Ground state of a quantum graph with one independent loop and three Dirichlet ends

The wires are AB, BC, BE, CD, EF, EG, FI, GH, GI, CO, FO, IO of length 1. On each, the Hamiltonian is −d²/dx². At an end marked O, ψ = 0. At the vertices A to I, ψ is continuous and its outgoing slopes add up to zero. Bound the lowest level λ₁.

Bounds are rounded outwards (lower ones down, upper ones up), and the tabulated energies are rounded up. Gaps come from the printed bounds.

The total length is 12, and cutting AB, CD or GH would isolate a part from O, so rearrangement onto an interval with one free end gives λ₁ ≥ π²/576 ≥ 0.0171.

The torsion function w solves −w″ = 1. Its vertex values, named after the vertices, obey Σ(own − neighbour's)/ℓ = Σℓ/2, summed over a vertex's wires, of lengths ℓ:

2A − 2B = 1
−2A + 6B − 2C − 2E = 3
−2B + 6C − 2D = 3
−2C + 2D = 1
−2B + 6E − 2F − 2G = 3
−2E + 6F − 2I = 3
−2E + 6G − 2H − 2I = 3
−2G + 2H = 1
−2F − 2G + 6I = 3

So (A, B, C, D, E, F, G, H, I) = (275, 252, 172, 195, 240, 155, 244, 267, 156)/46.

wire | ℓ | w, with x from the first end | maximum | ∫w | ∫w²
AB | 1 | 275/46 − x²/2 | 275/46 at A | 5.812 | 33.80
BC | 1 | 126/23 − 57x/46 − x²/2 | 126/23 at B | 4.692 | 22.27
BE | 1 | 126/23 + 11x/46 − x²/2 | 5.507 at x = 11/46 | 5.431 | 29.50
CD | 1 | 86/23 + x − x²/2 | 195/46 at D | 4.072 | 16.61
EF | 1 | 120/23 − 31x/23 − x²/2 | 120/23 at E | 4.377 | 19.44
EG | 1 | 120/23 + 27x/46 − x²/2 | 5.390 at x = 27/46 | 5.344 | 28.56
FI | 1 | 155/46 + 12x/23 − x²/2 | 3.506 at x = 12/23 | 3.464 | 12.00
GH | 1 | 122/23 + x − x²/2 | 267/46 at H | 5.638 | 31.81
GI | 1 | 122/23 − 65x/46 − x²/2 | 122/23 at G | 4.431 | 19.94
CO | 1 | 86/23 − 149x/46 − x²/2 | 86/23 at C | 1.953 | 4.98
FO | 1 | 155/46 − 66x/23 − x²/2 | 155/46 at F | 1.768 | 4.07
IO | 1 | 78/23 − 133x/46 − x²/2 | 78/23 at I | 1.779 | 4.12

For a positive function, the least value of −w″/w is a lower bound (Barta), so λ₁ ≥ 1/max w ≥ 0.1672. As a trial state, w gives λ₁ ≤ ∫w/∫w² ≈ 48.76/227.1, at most 0.2148.

A bound on λ₂ comes from the trace of the Green function. Between vertices it is the inverse R of the conductance matrix, and 46R has the lower triangle

A: 94
B: 48 48
C: 24 24 35
D: 24 24 35 81
E: 26 26 13 13 39
F: 12 12 6 6 18 26
G: 18 18 9 9 27 16 47
H: 18 18 9 9 27 16 47 93
I: 10 10 5 5 15 14 21 21 27

Setting ψ = 0 at all vertices lowers no level, and reduces Σ1/λₙ by T = Σℓ(Rᵤᵤ + Rᵤᵥ + Rᵥᵥ)/3 = (190 + 107 + 113 + 151 + 83 + 113 + 67 + 187 + 95 + 35 + 26 + 27)/138 = 199/23. It leaves the lowest levels π² and π². So 1/λ₁ ≤ T + 1/π², or λ₁ ≥ 0.1142, and 1/λ₂ ≤ T + 2/π² − 1/0.2148, or λ₂ ≥ 0.238.

The energy of w is 48.76/227.1 ≈ 0.2147, and its variance is 12/227.1 − 0.2147² ≈ 0.00674. Temple's bound is 0.2147 − 0.00674/(0.238 − 0.2147), which leaves nothing. Each further step solves −v″ = w and replaces w by v. The table gives its energy and variance, and Temple's bound both with λ₂ ≥ 0.238 and with λ₂ ≥ 0.544, which an exact count of levels proves.

step | upper | variance | lower, with 0.238 | with 0.544 | smaller gap/upper | time so far
1 | 0.21471 | 0.00674 | no bound | 0.1942 | 9.6% | <1 ms
2 | 0.21252 | 5.06×10⁻⁵ | 0.21053 | 0.21236 | 0.075% | 2 ms
3 | 0.2124794 | 1.064×10⁻⁶ | 0.2124377 | 0.2124761 | 0.0016% | 4 ms
4 | 0.2124784726 | 2.82×10⁻⁸ | 0.212477367 | 0.212478387 | 4.0×10⁻⁵% | 5 ms